Spin conditions in density-matrix bounds: trans-azomethane (CH₃NNCH₃) with N1–N2 at 2.5 Å, (8e, 8o)

The model geometry is C2h, with these bond lengths in Å: C1–N1, C2–N2 1.43; N1–N2 1.24; C1–H1, C1–H3, C2–H5, C2–H6 1.09; C1–H2, C2–H4 1.09. Angles: N2–N1–C1 115°, H2–C1–N1 113°, H1–C1–N1 108°. Dihedrals: H1–C1–N1–N2 122°, C2–N2–N1–C1 180°, N2–N1–C1–H2 0°. From there N1–N2 is set to 2.5 Å, the pieces moving rigidly. H is the Coulomb Hamiltonian of 8 electrons in the 8 natural orbitals of a CASSCF/6-31G solution, averaged equally over ³Bu and ¹Ag, with 12 inner orbitals (5 ag, 1 bg, 1 au, 5 bu) kept full. This finite model is defined by its integrals in double precision, and its lower bounds say nothing about the continuum.

Orbitals (C2h labels; main atomic weights):
1 (bu): σ(C–N); N 2p 50%, C 2p 38%
2 (ag): σ(C–N); N 2p 51%, C 2p 37%
3 (ag): σ(N1–N2); N 2p 96%
4 (au): π(N1–N2); N 2p 96%
5 (bg): π*(N1–N2); N 2p 96%
6 (bu): σ*(N1–N2); N 2p 95%
7 (ag): σ*(C–N); C 2p 40%, N 2p 33%
8 (bu): σ*(C–N); C 2p 40%, N 2p 34%

The determinant Φ with occupations |22211000⟩ and unpaired spins up lies at −187.7387 hartree. E is H's lowest triplet eigenvalue, in millihartree (mEh) from there, and −E will be called the correlation energy. How much does each way of imposing the spin tighten the lower bound, and can the bounds order the triplet and the singlet of this H?

Energy bounds are rounded outwards (lower ones down, upper ones up). The gaps and percentages that follow come from the printed numbers.

⟨H⟩ is linear in the one- and two-electron density matrices (the moments), so its minimum under conditions that every state obeys is a lower bound, here certified in interval arithmetic. The minimizing moments are called the optimum. With annihilators a, occupations n = a†a and their total N, ⟨B†B⟩ ≥ 0 for any linear combination B of monomials aa (D), a†a† (Q) or a†a (G). For aaa (T1) or a†aa (T2), the three-electron terms cancel in ⟨B†B + BB†⟩ ≥ 0. T2′ is ⟨B†B + CC†⟩ ≥ 0, where C is of type a†aa and B adds single annihilators to it.

Full CI (596 ³Bu functions) gives a state Ψ with the leading weights |22211000⟩ 0.396, |22120100⟩ 0.218, |22011200⟩ 0.184, |22102100⟩ 0.173, |11211011⟩ 0.0039, |21111101⟩ 0.0025 and occupations 1.975, 1.975, 1.217, 1.047, 0.953, 0.783, 0.025, 0.025. With such a weight, Φ may lie well above the Hartree–Fock determinant, which would make relative gaps look smaller. Ψ proves E ≤ −227.115 and is numerically exact, so a lower bound's gap to that is its own slack. The lowest singlet (¹Ag, led by |22220000⟩ 0.305, |22202000⟩ 0.225) is at most −230.329, the lowest quintet (⁵Ag, led by |22111100⟩ 0.970, |11111111⟩ 0.0098) is at most −219.8 and the lowest septet (⁷Ag, led by |21111110⟩ 0.504, |12111101⟩ 0.481) is at most 461.8.

With only ⟨X(N − 8)⟩ = 0, for X = 1 or a†a, every spin is admitted, so the singlet caps the bound at −230.329. ⟨X(S_z − 1)⟩ = 0 admits every S ≥ 1. ⟨S²⟩ = 2 on spin-averaged moments admits mixtures, such as 2/3 singlet and 1/3 quintet (2/3×0 + 1/3×6 = 2). Those trial states give 2/3×(−230.329) + 1/3×(−219.8) ≈ −226.8, which is close to E. One can also fix ⟨S²⟩ together with any S_z of the triplet. In the top component, S_z = 1, which is Ψ's and has 5 ↑ and 3 ↓ electrons, ⟨S₋S₊⟩ = 2 − 1×2 = 0, so ⟨XS₊⟩ = 0 as well.

Lower bounds on E, with gaps over the correlation energy (– was not run):
imposed | moments | DQG | DQG+T1 | DQG+T1+T2′ | seconds | ⟨S²⟩ at DQG
no spin | 334 | −241.13 (6.2%) | −232.75 (2.5%) | −230.67 (1.6%) | 0.1/0.3/2.2 | 0.68
S², averaged | 334 | −240.20 (5.8%) | −229.40 (1.0%) | −227.480 (0.16%) | 0.1/0.3/2.1 | 2.00
S_z = 1 alone | 840 | −233.38 (2.8%) | −228.499 (0.61%) | – | 0.9/1.3 | 2.03
S², S_z = 0 | 840 | −240.19 (5.8%) | −229.27 (0.95%) | – | 0.6/1.2 | 2.00
S², S_z = 1, S₊ | 840 | −233.27 (2.7%) | −228.408 (0.57%) | −227.179 (0.028%) | 0.7/1.4/11 | 2.00

The top component closes 53% of the averaged DQG gap.

With S_z = 1 alone, the DQG optimum breaks ⟨XS₊⟩ = 0 for X = a†₆↓a₆↑.
term of XS₊ | Ψ | that optimum
a†₁↑a†₆↓a₆↑a₁↓ | 0.000 | 0.000
a†₂↑a†₆↓a₆↑a₂↓ | 0.000 | 0.000
a†₃↑a†₆↓a₆↑a₃↓ | 0.000 | 0.003
a†₄↑a†₆↓a₆↑a₄↓ | 0.000 | 0.003
a†₅↑a†₆↓a₆↑a₅↓ | 0.000 | 0.003
n₆↓ − n₆↑n₆↓ | 0.002 | 0.004
a†₆↓a†₇↑a₇↓a₆↑ | −0.001 | −0.001
a†₆↓a†₈↑a₈↓a₆↑ | −0.001 | −0.001
sum | 0.000 | 0.011

Even in the top component, the DQG optimum violates T1, for example on orbitals 1 [σ(C–N)] and 7, 8 [σ*(C–N)]. For B = a₈↓a₇↓a₁↓ (braces are anticommutators), {B†, B} = n₁↓n₇↓n₈↓ + (1−n₁↓)(1−n₇↓)(1−n₈↓) = 1 − n₁↓ − n₇↓ − n₈↓ + n₁↓n₇↓ + n₁↓n₈↓ + n₇↓n₈↓ has the mean 0.002 in Ψ, but −0.003 in that optimum. Alone, this inequality gives E ≥ −233.22, closing 0.8% of the gap.

There too, the DQG optimum violates T2, for example on orbitals 1, 2 [σ(C–N)]. For B = a†₁↓a₂↑a₁↑, {B†, B} = n₁↑(1−n₁↓)n₂↑ + (1−n₁↑)n₁↓(1−n₂↑) = n₁↓ − n₁↑n₁↓ + n₁↑n₂↑ − n₁↓n₂↑ has the mean 0.003 in Ψ, but −0.002 in that optimum. Alone, this inequality gives E ≥ −233.24, closing 0.5% of the gap.

With averaged moments, the DQG optimum violates T1, for example on orbitals 3 [σ(N1–N2)], 4 [π(N1–N2)] and 6 [σ*(N1–N2)]. Take B₁ = a₆↓a₄↑a₃↑ and B₂ = a₆↑a₄↓a₃↑.
rounded mean of | averaged Ψ | DQG
{B₁†, B₁} = n₃↑n₄↑n₆↓ + (1−n₃↑)(1−n₄↑)(1−n₆↓) = 1 − n₃↑ − n₄↑ − n₆↓ + n₃↑n₄↑ + n₃↑n₆↓ + n₄↑n₆↓ | 0.068 | −0.012
{B₂†, B₂} = n₃↑n₄↓n₆↑ + (1−n₃↑)(1−n₄↓)(1−n₆↑) | 0.135 | −0.016
{B₁†, B₂} = [n₃↑ + (1−n₃↑)]a†₄↑a†₆↓a₆↑a₄↓ = a†₄↑a†₆↓a₆↑a₄↓ | 0.000 | 0.056
The last column's −0.016 for B₂ is already impossible, and the cross term makes it worse. For B = B₁ − B₂, ⟨B†B + BB†⟩ = −0.012 − 0.016 − 2×0.056 = −0.140, against 0.203 in the averaged Ψ.

The singlet is bounded with averaged moments and ⟨S²⟩ = 0. With the top component's bounds and the two trial energies, that encloses its height above the triplet.
conditions | singlet ≥ | at least | at most
DQG | −240.68 | −240.68 − (−227.115) = −13.565 | −230.329 − (−233.27) = 2.941
DQG+T1 | −232.010 | −232.010 − (−227.115) = −4.895 | −230.329 − (−228.408) = −1.921
DQG+T1+T2′ | −230.665 | −230.665 − (−227.115) = −3.550 | −230.329 − (−227.179) = −3.150
DQG+T1 proves that the singlet is the lower of the two in these orbitals, and the last rung pins the splitting to a width of 0.400, or 12% of the trial energies' difference.